Resonant atoms and molecules on the stacked honeycomb lattice at filling 2

Each site of the infinite stacked honeycomb lattice (honeycomb layers directly above one another) holds any number of atoms a and molecules b, with n = n_a + 2n_b. A site has 3 in-plane bonds and 2 interlayer bonds.
H = −Σ_in-plane K_ij − ¼ Σ_interlayer K_ij + Σ u_i, with K_ij = a_i†a_j + ½b_i†b_j + h.c. and u = 8n(n − 1) + 16n_b − 2(b†a² + h.c.).
Bound e, the lowest energy per site at mean density ⟨n⟩ = 2.

Bounds and percentage ranges are rounded outwards (lower ends down, upper ends up), and the tail's coefficients down. Gaps and other percentages come from the printed numbers.

Anderson's bound writes H as a sum of overlapping cluster Hamiltonians h, each at least its lowest level. A chemical potential handles the density: replacing u by v = u − 17n shifts e by −34. Each h conserves N = Σ n, so small N can be diagonalized (levels at or near the minimum are rounded down, to certified floors). For the tail of large N, h is bounded by a sum of one-site floors, since ±K_ij ≤ n_i + n_j, and b†a² + h.c. ≤ 4n_b + ¼n_a(n_a − 1) gives u ≥ −(15/2)n + (15/2)n².
An in-plane bond has h = −K₁₂ + (2/7)(v₁ + v₂). For N = 0…4 the lowest levels are 0, −5.857, −10.474, −12.364, −12.4263. For whole n the floor is (15/7)n² − 8n ≥ 2.7n − 449/35 on each end, so h ≥ 2.7N − 898/35, which is at least −12.1572 from N = 5 on.
An interlayer bond has 1/4 times the h of an in-plane bond.
So e ≥ 34 + 3/2 × (−12.4263) − 3.1066 ≥ 12.253.

For the star of bonds around a site, let h be 0.47u − 10.01n at the centre, plus the mean of 0.42u − 7.96n − 1.5K over its 3 in-plane neighbours, plus the mean of 0.11u − 2.05n − 0.25K over its 2 interlayer neighbours. For N = 0…14 the lowest levels are 0, −10.114, −14, −17.124, −19.863, −22.105, −23.392, −24.487, −25.463, −26.15, −26.51, −26.6965, −26.691, −26.241, −25.585, and none is below −24.708 from there to N = 17. For whole n the floor is 3.525n² − 15.285n ≥ 1.3n − 19.07 on the centre, 1.05n² − 4.2034n ≥ 1.3n − 7.0602 on each of 3 tips and 0.4125n² − 1.5625n ≥ 1.3n − 4.875 on each of 2 tips, so h ≥ 1.3N − 50.0006, which is at least −26.6006 from N = 18 on. The stars add up to H with u replaced by u − 20.02n, so e ≥ 40.04 − 26.6965 ≥ 13.343.

Trial states bound e from above. The best Gutzwiller product of one-site states that was found has probabilities P(0), P(1), … ≈ 0.002, 0.157, 0.686, 0.150, 0.005, <0.001, … with |⟨a⟩| = 1.08 and |⟨b⟩| = 0.05. From its unrounded amplitudes, on-site energy 18.1692 and hopping −4.1041 give e ≤ 14.066. Products of clusters of 2 sites, holding 1/3 of the in-plane bonds, give 13.997. Those of 3 sites, holding 4/9 of the in-plane bonds, give 13.971.

In the table, a cluster's bonds first have equal weights within a class, each with its share of its ends. Then each u, n and bond gets its own weight. The chemical potential is optimized for every entry. Sectors up to the listed N are certified one by one, on symmetric states, which hold the lowest level by Perron–Frobenius. An asterisk means that the tail's floor is reached, so a higher N could do better. Gaps from the reweighted bounds to 13.971 are relative to T = 4.13, the size of the hopping energy in the cluster product.
clusters | sites | N ≤ | states in the largest sector | e ≥ (equal) | e ≥ (reweighted) | gap | seconds
bonds | 2, 2 | 18 | 195 | 12.254 | 12.254 | 42% | 0.4
pairs of adjacent bonds of one class | 3, 3 | 9 | 228 | 12.843 | 12.908 | 26% | 0.4
4-rings | 4 | 12 | 1722 | 12.782 | 12.782 | 29% | 0.2
stars | 6 | 17 | 132392 | 13.005* | 13.354* | 15% | 71

For the stars, leaving the weights of n or of u unoptimized gives 13.313 or 13.237. With all weights free, also making equivalent sites agree on every P(n) up to n = 5 gives 13.430. Thus 13.430 ≤ e ≤ 13.971, and the Gutzwiller bound is too high by 2.3% to 16% of T.

With the hopping scaled by s, using reweighted pairs of adjacent bonds of one class:
s | e ≥ | Gutzwiller e ≤
1/4 | 15.358 | 15.515
1/2 | 14.845 | 15.504
3/4 | 13.997 | 14.981
5/4 | 11.667 | 12.965
3/2 | 10.328 | 11.753
2 | 7.466 | 9.120
As e is concave in s, the true hopping energy at s = 1 is at least (7.466 − 13.971)/1 = −6.505 and at most (13.971 − 15.358)/0.75 < −1.849.